Exact dimer ground states of a spin-½ chain with two dimers per cell

Each cell n ∈ ℤ has spins aₙ, bₙ, cₙ and dₙ of length ½ (ħ = 1), in that order. With Tₙ = aₙ + bₙ and Uₙ = cₙ + dₙ,

H = D + λV, D = Σₙ [0.5 Tₙ² + 0.5 Uₙ²], V = Σₙ [bₙ·Uₙ + aₙ₊₁·Uₙ + bₙ₊₁·Uₙ].

Singlets on these dimers have energy 0. Bracket the range −λ₋ ≤ λ ≤ λ₊ in which no state is lower.

Bounds are rounded outwards (lower ones down, upper ones up). Percentages come from the printed bounds.

If C is a spin, or a sum of spins, outside a dimer of total spin T, and has length at most ℓ, then −r T²/2 ≤ C·T ≤ ℓ T²/2, with r = 1 for ℓ = ½ and ℓ + 1 otherwise, the triplet being the worst case. H ≥ 0 as long as each dimer's term in D pays for its terms in λV.

For λ > 0, the terms of V, grouped by dimer, obey (bₙ + aₙ₊₁ + bₙ₊₁)·Uₙ ≥ −(5/2) Uₙ²/2, so λ₊ ≥ 2/5. H is also the sum of the translates of

0.5 T₂² + 0.5 U₁² + λ[b₁·U₁ + a₂·U₁ + b₂·U₁],

which on b₁…b₂ first turns negative at |λ| = 0.8000 for total spin ½ and 2.0000 for 3/2 (and no sooner for any other), so λ₊ ≥ 0.8.

Any state with ⟨λV⟩ < 0 wins once |λ| > ⟨D⟩/|⟨V⟩|. Trial states that gained little or nothing are left out. As a product state that repeats every cell, couple b₁ with c₁ to a singlet, so that ⟨b₁·c₁⟩ = −3/4; likewise d₁ with a₂. Per cell this has ⟨D⟩ = 3/2 and ⟨V⟩ = −3/2, so λ₊ ≤ 1. The best state of a finite run, with singlets elsewhere, gives λ₊ ≤ 0.8835 on a₁…b₂ (total spin 0) and 0.8743 on a₁…b₃ (0). Matrix-product states of bond dimension χ give λ₊ ≤ 1.8899/2.2080 ≤ 0.856 (χ = 4) and 1.8357/2.1814 ≤ 0.8416 (χ = 8). Sharing each term among its copies in a cluster, equally or optimally, gives these lower bounds on λ₊:

best cluster tried of each length | equal shares | optimized | short of 0.8416 by | time
b₁…b₂ | 0.7999 | 0.8 | 4.9% | 0.03 s
b₁…c₂ | 0.7999 | 0.7999 | 5.0% | 0.03 s
b₁…d₂ | 0.700 | 0.8099 | 3.8% | 0.04 s
b₁…a₃ | 0.7499 | 0.8099 | 3.8% | 0.04 s
b₁…b₃ | 0.7999 | 0.829 | 1.5% | 0.07 s
b₁…c₃ | 0.7999 | 0.829 | 1.5% | 0.2 s
b₁…d₃ | 0.742 | 0.830 | 1.4% | 0.7 s
b₁…a₄ | 0.793 | 0.830 | 1.4% | 4 s

So 0.83 ≤ λ₊ ≤ 0.8416. The lower bound comes from the row b₁…d₃, and the upper from the state with χ = 8, by separate certificates that are not printed.

For λ < 0, the terms of −V, grouped by dimer, obey −(bₙ + aₙ₊₁ + bₙ₊₁)·Uₙ ≥ −(3/2) Uₙ²/2, so λ₋ ≥ 2/3. H is also the sum of the translates of

0.5 T₂² + 0.5 U₁² + λ[b₁·U₁ + a₂·U₁ + b₂·U₁],

which on b₁…b₂ first turns negative at |λ| = 2.0000 for total spin 3/2 and 4/3 for 5/2 (and no sooner for any other), so λ₋ ≥ 4/3.

As a product state that repeats every cell, point a₁, b₁, c₁, d₁ up. Per cell this has ⟨D⟩ = 2 and ⟨V⟩ = 3/2, so λ₋ ≤ 4/3. So λ₋ = 4/3 exactly.